Building the Kantorovich potential of five electrons on 7 sites of a square lattice

A finite lattice model has five electrons, at most two per site. The sites are A (1,0), B (2,0), C (0,1), D (1,1), E (2,1), F (3,1), G (2,2):

    A B
  C D E F
      G

The Coulomb pair energy 60/r is rounded to w = 60, 42, 30, 27, 20 at squared distances r² = 1, 2, 4, 5, 9. A pair on one site has w = 120. The mean occupations are ρ = A 0.2, B 0.3, C 0.15, D 0.45, E 1.85, F 0.4, G 1.65. A plan is a mixture of configurations (lists of occupied sites) with these means, and V is the least mean repulsion of any plan. No quantum state with these occupations has less.

The pair energies are
    A   B   C   D   E   F   G
A 120  60  42  60  42  27  27
B     120  27  42  60  42  30
C         120  60  30  20  27
D             120  60  30  42
E                 120  60  60
F                     120  42
G                         120

Given any potential u on the sites, call a configuration's repulsion minus its sum of u its net energy. If c is the lowest of the 266 net energies, averaging gives V ≥ c + Σ u_i ρ_i. Start from the Hartree potential Σ_j w_ij ρ_j, rounded: u = A 208, B 248, C 170, D 280, E 403, F 263, G 363. The lowest is DEEGG, with c = 684 − 280 − 403 − 403 − 363 − 363 = −1128, so V ≥ −1128 + 1717.2 = 589.2.

If every lowest configuration has at most k electrons in a set S, but ρ(S) > k, raising u on S by δ gains δ(ρ(S) − k), until a fuller configuration ties. Each step scans many sets for an S with a large gain. It lists the configurations that are lowest, then one that ties with them soonest and its present net energy.
1. S = BCF has ρ = 0.85 but gets none from DEEGG. BEEGG has 1 there, at 660 − 248 − 403 − 403 − 363 − 363 = −1120, so δ = 8. Now u = (208, 256, 178, 280, 403, 271, 363), c = −1128, V ≥ 596.
2. S = ACFG has ρ = 2.4 but gets 2 from BEEGG, DEEGG. AEEGG has 3 there, at 618 − 208 − 403 − 403 − 363 − 363 = −1122, so δ = 6. Now u = (214, 256, 184, 280, 403, 277, 369), c = −1140, V ≥ 598.4.
3. S = C has ρ = 0.15 but gets none from AEEGG, BEEGG, DEEGG, DEFGG. CEEGG has 1 there, at 594 − 184 − 403 − 403 − 369 − 369 = −1134, so δ = 6. Now u = (214, 256, 190, 280, 403, 277, 369), c = −1140, V ≥ 599.3.
4. S = ABCD has ρ = 1.1 but gets 1 from AEEGG, BEEGG, CEEGG, DEEGG, DEFGG. BDEGG has 2 there, at 546 − 256 − 280 − 403 − 369 − 369 = −1131, so δ = 9. Now u = (223, 265, 199, 289, 403, 277, 369), c = −1149, V ≥ 600.2.
5. S = ABCDEF has ρ = 3.35 but gets 3 from AEEGG, BDEGG, BEEGG, CEEGG, DEEGG, DEFGG. DEEFG has 4 there, at 594 − 289 − 403 − 403 − 277 − 369 = −1147, so δ = 2. Now u = (225, 267, 201, 291, 405, 279, 369), c = −1155, V ≥ 600.9.
6. S = ABCF has ρ = 1.05 but gets at most 1 from AEEGG, BDEGG, BEEGG, CEEGG, DEEFG, DEEGG, DEFGG. CEEFG has 2 there, at 509 − 201 − 405 − 405 − 279 − 369 = −1150, so δ = 5. Now u = (230, 272, 206, 291, 405, 284, 369), c = −1160, V ≥ 601.15.

The lowest configurations can now be mixed into ρ, and such a plan attains the bound:
probability | configuration | repulsion | sum of u
0.3 | DEEFG | 60 + 60 + 30 + 42 + 120 + 60 + 60 + 60 + 60 + 42 = 594 | 1754
0.2 | AEEGG | 42 + 42 + 27 + 27 + 120 + 60 + 60 + 60 + 60 + 120 = 618 | 1778
0.2 | BEEGG | 60 + 60 + 30 + 30 + 120 + 60 + 60 + 60 + 60 + 120 = 660 | 1820
0.1 | BDEGG | 42 + 60 + 30 + 30 + 60 + 42 + 42 + 60 + 60 + 120 = 546 | 1706
0.1 | CEEGG | 30 + 30 + 27 + 27 + 120 + 60 + 60 + 60 + 60 + 120 = 594 | 1754
0.05 | CEEFG | 30 + 30 + 20 + 27 + 120 + 60 + 60 + 60 + 60 + 42 = 509 | 1669
0.05 | DEFGG | 60 + 30 + 42 + 42 + 60 + 60 + 60 + 42 + 42 + 120 = 558 | 1718
Hence V = 0.3·594 + 0.2·618 + 0.2·660 + 0.1·546 + 0.1·594 + 0.05·509 + 0.05·558 = 601.15, which is 257.46 below the mean field, ½Σ_ij w_ij ρ_i ρ_j ≈ 858.61. Relative to that 257.46, the gap was 4.6% initially, 2.0% after step 1, 0.72% after step 3 and 0.097% after step 5.

A state with this density exceeds V by its mean net energy above c. The next configurations are DEEGG (5 above), AEEFG (7 above), BCEEG (7 above), BDEFG (7 above), BEFGG (7 above) and AEFGG (10 above), which ties with one other. So any state with this density, quantum or classical, whose repulsion is at most 601.65 has at least 90% of its probability on the seven lowest ones.